A lower bound from overlapping impurity models for an acyclic C₁₄H₁₆ non-Kekulé diradical in the Hubbard model

The molecule is C₁₄H₁₆, with the SMILES [CH2]C=CC(=C)C=CC=CC([CH2])=CC=C. Its 14 carbons, numbered in that order, have one π orbital each, and the 13 bonds are 1–2–3–4–5, 6–7–8–9–10–11, 12–13–14, 4–6 and 10–12. The Hamiltonian is H = −t Σ hᵢⱼ + U Σ nᵢ↑nᵢ↓, where hᵢⱼ = Σσ (c†ᵢσ cⱼσ + h.c.) hops along a bond. Here t = 1 and U = 2, so energies are in units of t.

We bound E₀, the lowest energy of this finite lattice model with 14 π electrons, by writing H as small impurity models plus free electrons.

Bounds are rounded outwards (lower ones down, upper ones up). Gaps and their percentages come from the printed numbers.

The Hückel levels are ±2.067, ±1.943, ±1.509, ±1.231, ±1, ±0.402 and 0 (twice), so 14 free electrons leave an open shell, with two in the two orbitals at 0. The best determinant found, which breaks spin symmetry with |n↑ − n↓| up to 0.68, gives −9.992 and a matrix-product state of bond dimension 320 gives E₀ ≤ −10.797. The difference, 0.805, serves as the correlation energy.

Let P be the spin-summed density matrix of free electrons at a temperature τ. For τ = 0.5, the best of seven tried for single atoms, the chemical potential is 0.00 and the occupations, each rounded from its full value, are 1.97, 1.96, 1.91, 1.84, 1.76, 1.38, 1.00 (×2), 0.62, 0.24, 0.16, 0.09, 0.04 and 0.03. In P, atom i is tied to just one other orbital, its bath fᵢ ∝ Σ Pᵢⱼcⱼ over j ≠ i. Since 2n↑n↓ = (n − 1)² + (n − 1), we take from H, for each atom, the two-orbital piece (nᵢ − 1)² − vΣσ(c†ᵢσfᵢσ + h.c.), with fᵢ normalized. What remains has no interaction, and the lowest energies of all the parts add up to a lower bound, although the fᵢ overlap. A piece's lowest energy is 0.5 − √(0.25 + 4v²). Below, fᵢ is row i of 100P, rounded and without its smallest entries, for the first of the equivalent atoms; v is tuned; and the slack is the piece's mean in the symmetry-averaged trial state less its bound.

atoms | fᵢ ∝ | v | energy ≥ | slack
1, 14 | 65c₂ − 9c₄ | 0.32 | −0.3122 | 0.095
2, 13 | 65c₁ + 55c₃ − 9c₅ − 7c₆ | 0.77 | −1.1192 | 0.053
3, 12 | 55c₂ + 48c₄ − 8c₇ | 0.37 | −0.3931 | 0.139
4, 10 | 58c₅ + 48c₃ + 48c₆ − 9c₁ − 8c₈ | 0.7 | −0.9867 | 0.067
5, 11 | 58c₄ − 10c₇ − 9c₂ | 0.27 | −0.2360 | 0.103
6, 9 | 58c₇ + 48c₄ − 10c₉ − 7c₂ | 0.43 | −0.4948 | 0.090
7, 8 | 58c₆ + 55c₈ − 10c₅ − 8c₃ − 8c₁₀ | 0.51 | −0.6360 | 0.073

The 14 pieces add up to at least −8.356. H's one-body matrix less theirs has eigenvalues e = ±0.8541, ±0.6715, ±0.3060, ±0.0884, ±0.0257, ±0.0028 and ±0.0000003, and the remainder is Σ e(n − 1) over those orbitals. With 14 electrons Σ e(n − 1) is at least −3.898, so E₀ ≥ −3.898 − 8.356 = −12.254. The 14 pieces' slacks add up to 1.240, which is 85% of the 1.457 between this and the upper bound.

With P unrounded, τ sets how far the baths reach. A piece can also be a bond with its baths (orthogonalized to it and each other), any one-body terms and tuned shares of U. Each bound is found and verified in about 0.3 s for atoms and 1.2 s for bonds, and gaps are shares of the correlation energy.

τ | neighbours' share of Σ Pᵢⱼ², i ≠ j | E₀ ≥ from 14 atoms | gap | E₀ ≥ from 13 bonds | gap
0.1 | 89% | −12.751 | 243% | −11.418 | 77%
0.2 | 92% | −12.517 | 214% | −11.409 | 76%
0.3 | 95% | −12.325 | 190% | −11.385 | 73%
0.5 | 98% | −12.266 | 182% | −11.269 | 59%
0.7 | 99% | −12.358 | 194% | −11.214 | 52%
1 | 99.6% | −12.481 | 209% | −11.251 | 56%
2 | >99.9% | −12.642 | 229% | −11.350 | 69%

At τ = 0.7, the 14 connected triples with their baths (up to six orbitals, 31 s) give E₀ ≥ −11.010, a gap of 26%. Without baths, the bounds and gaps are −16.304 (684%) for atoms, −14.418 (450%) for bonds, −12.469 (208%) for triples and −11.366 (71%) for connected sets of four. At best, −11.010 ≤ E₀ ≤ −10.797. At other U, the best of those temperatures give:

U | best determinant | E₀ ≤ | τ | E₀ ≥ from atoms | gap | τ | E₀ ≥ from bonds | gap
0.5 | −14.645 | −14.709 | 0.1 | −15.077 | 575% | 0.1 | −14.817 | 169%
1 | −13.013 | −13.262 | 0.2 | −14.033 | 310% | 0.5 | −13.506 | 98%
4 | −6.065 | −7.402 | 1 | −9.437 | 152% | 1 | −7.946 | 41%
8 | −3.195 | −4.242 | 2 | −5.959 | 164% | 2 | −4.661 | 40%